Glauber dynamics of the Ising antiferromagnet in a field on the diamond chain

Every site of the diamond chain (each hub site has 4 slanted bonds; each side site has 2 slanted bonds and 1 vertical bond) has a spin + or −. A configuration's weight has a factor 3/5 per slanted bond with equal spins, 2/3 per vertical bond with equal spins and 5 per +. At rate 1 each site is redrawn given the rest. Bound the generator's least nonzero decay rate Δ, for all large periodic systems whose length is a multiple of 6 cells.

All bounds and ranges are rounded outwards (lower limits down, upper ones up). The percentage width comes from the printed bounds.

Dobrushin's bound. A one-site difference between two coupled copies heals at rate 1. It spreads to a neighbour no faster than its influence, the total variation by which it changes that neighbour's law. So Δ ≥ 1 − Σ influence. Throughout, outside neighbours are treated as independent, even if shared or adjacent, which only adds cases. A site's law, as one neighbour (the partner) changes, with one row for each value of its odds:
other neighbours | odds +:− without the partner | P(+) if the partner is +, − | influence (decimals rounded up)
hub site, slanted bond:
slanted +++ | 27:25 | 81/206, 9/14 | 180/721
slanted ++− | 3:1 | 9/14, 5/6 | 4/21
slanted +−− | 25:3 | 5/6, 125/134 | 20/201
slanted −−− | 625:27 | 125/134, 3125/3206 | 0.0419
side site, slanted bond:
slanted +, vertical + | 2:1 | 6/11, 10/13 | 32/143
slanted +, vertical − | 9:2 | 27/37, 15/17 | 96/629
slanted −, vertical + | 50:9 | 10/13, 250/277 | 480/3601
slanted −, vertical − | 25:2 | 15/17, 125/131 | 160/2227
side site, vertical bond:
slanted ++ | 9:5 | 6/11, 27/37 | 75/407
slanted +− | 5:1 | 10/13, 15/17 | 25/221
slanted −− | 125:9 | 250/277, 125/131 | 0.0517
Here weighting hub and side sites 7:6 multiplies each term by the neighbour's weight over the site's, and 1 − max((24/7)·32/143, (7/3)·180/721 + 1·75/407) gives Δ ≥ 0.232.

Pairs. Minus the generator is a sum H of projectors hₓ = 1 − (conditional average over site x), which commute unless adjacent, so H² ≥ H + Σ{h,h′} over bonds. Also {h,h′} ≥ −c(th + h′/t) for any t > 0, with c the two sites' maximal correlation given the rest. The largest distinct values:
bond | their odds without each other | joint weights | c²
slanted | 27:25, 2:1 | [[162,135], [250,75]] | 21600²/(297·325·412·210) = 0.05587
slanted | 27:25, 9:2 | [[243,90], [375,50]] | 21600²/(333·425·618·140) = 0.03810
slanted | 27:25, 50:9 | [[810,243], [1250,135]] | 194400²/(1053·1385·2060·378) = 0.03328
slanted | 3:1, 2:1 | [[18,15], [10,3]] | 96²/(33·13·28·18) = 0.04262
vertical | 9:5, 9:5 | [[162,135], [135,50]] | 10125²/(297·185·297·185) = 5625/165649
vertical | 9:5, 5:1 | [[90,27], [75,10]] | 1125²/(117·85·165·37) = 1875/89947
vertical | 9:5, 125:9 | [[750,81], [625,30]] | 28125²/(831·655·1375·111) = 140625/14768809
vertical | 5:1, 5:1 | [[50,15], [15,2]] | 125²/(65·17·65·17) = 625/48841
So c ≤ 0.2364 on slanted bonds and 75/407 on vertical bonds. Then weighting hub and side sites 5:4 multiplies each term by the neighbour's weight over the site's, and 1 − max((16/5)·0.2364, (5/2)·0.2364 + 1·75/407) gives Δ ≥ 0.224.

The coefficient of h may depend on the other sites, which h leaves alone. An exact check shows {h,h′} + ah + a′h′ ≥ 0 with these a, listed by the site's odds without its partner, for partner +, −:
hub site, slanted bond: 27:25 → 0.16, 0.26; 3:1 → 0.13, 0.25; 25:3 → 0.07, 0.2; 625:27 → 0.03, 0.16
side site, slanted bond: 2:1 → 0.25, 0.37; 9:2 → 0.18, 0.34; 50:9 → 0.16, 0.29; 25:2 → 0.09, 0.26
side site, vertical bond: 9:5 → 0.14, 0.28; 125:9 → 0.05, 0.11; 5:1 → 0.1, 0.21
Over its bonds, a site's a add up, for example, to 4·0.16 = 0.64 amid slanted ++++ (hub); 0.26 + 3·0.13 = 0.65 amid slanted +++− (hub); 2·0.25 + 2·0.07 = 0.64 amid slanted ++−− (hub); 2·0.25 + 0.14 = 0.64 amid slanted ++, vertical + (side); 2·0.18 + 0.28 = 0.64 amid slanted ++, vertical − (side); 0.37 + 0.16 + 0.1 = 0.63 amid slanted +−, vertical + (side); 0.34 + 0.09 + 0.21 = 0.64 amid slanted +−, vertical − (side). The largest possible sum is 0.65, so Δ ≥ 0.35.

Clusters. A semidefinite program shares the products in H² among the bonds and the connected sets of k sites, so that each set's Σb{h,h′} + Σah is ≥ 0 for every boundary. Then Δ ≥ 1 − Σa, summed over the sets that contain a site.
k | shapes | boundary cases | Δ ≥ (each a constant) | Δ ≥ (each a depends on the neighbours) | unknowns in the latter | seconds
2 | 2 | 22 | 0.233 | 0.375 | 22 | 0.02
3 | 3 | 81 | 0.466 | 0.520 | 76 | 0.1
4 | 3 | 148 | 0.497 | 0.527 | 114 | 0.9
5 | 5 | 364 | 0.517 | 0.531 | 189 | 15
Without the positive products of non-neighbours, k = 5 gives 0.522.

Upper bound. Δ ≤ ⟨H²⟩/⟨H⟩ for any test function. Take Σεₓuₓ, with u = 1, −1 on +, − and ε changing sign across slanted bonds only, of size 3:2 on hub and side sites. With dₓ = hₓuₓ, the ratio is 1 + 2Σ_bonds Re(ε*ε′)⟨dd′⟩/Σ_sites |ε|²⟨d²⟩. Each average lies between its extremes over all boundary conditions of a surrounding patch:
patch | ⟨d²⟩ hub | ⟨d²⟩ side | ⟨dd′⟩ slanted | ⟨dd′⟩ vertical | Δ ≤
6 sites (0.01 s) | 0.758 to 0.862 | 0.66 to 0.797 | 0.129 to 0.164 | 0.09 to 0.129 | 0.635
10 sites (0.02 s) | 0.792 to 0.818 | 0.704 to 0.722 | 0.136 to 0.143 | 0.102 to 0.108 | 0.569
14 sites (0.03 s) | 0.805 to 0.809 | 0.708 to 0.712 | 0.139 to 0.142 | 0.1034 to 0.1043 | 0.551
20 sites (0.7 s) | 0.8071 to 0.8075 | 0.7098 to 0.7101 | 0.14025 to 0.14035 | 0.10392 to 0.10399 | 0.545
Per cell, the last is 1 + (−48·0.14025 + 8·0.10399)/(9·0.8075 + 8·0.7101). So 0.531 ≤ Δ ≤ 0.545, a width of 2.6% of the upper bound.